Slicing a valley into transverse oscillators

A particle in two dimensions has H = −∇² + V with V = x² + (2x² + 1/2)²y² (ħ²/2m = 1). E₀ is its lowest energy. Bound E₀ from below by solving for y at fixed x, and from above by a trial state.

At fixed x the y oscillator has energy at least 2x² + 1/2. So E₀ is at least the lowest level of a particle on the line, for which now V = 3x² + 1/2. Its ground state is even, so work on x > 0. For real W(x), integrating ‖ψ′ + Wψ‖² by parts gives H = A†A + U, with A = d/dx + W and U = V + W′ − W² (W(0) = 0 leaves no boundary term). As A†A ≥ 0, E₀ ≥ inf U, and a number lies under U if the difference can be written with no negative term.

With W = ax, U = (3 − a²)x² + a + 1/2, and inf U is largest near a = 1.73. For W = 43x/25,
  W′ = 43/25 and W² = 1849x²/625
  U = 26x²/625 + 111/50
  U − 111/50 = 26x²/625 ≥ 0
so E₀ ≥ 111/50 = 2.22.

Upper bound, in the plane. Under ψ², let x and y be independent Gaussians with variances α and β, and means 0. The Gaussian has ⟨H⟩ = 1/(4α) + 1/(4β) + α + β(12α² + 2α + 1/4), and α = 1/4 and β = 1/2 give E₀ ≤ 1 + 1/2 + 1/4 + 3/4 = 5/2 = 2.5.

So 2.220 ≤ E₀ ≤ 2.500, a gap of 12% of the zero-point energy. Numerically (uncertified) E₀ ≈ 2.3463. On the same scale the lower bound misses it by 5.4%, and the upper by 6.6%. The problem on the line has its level near 2.2321, so slicing causes 90% of the best lower bound's miss.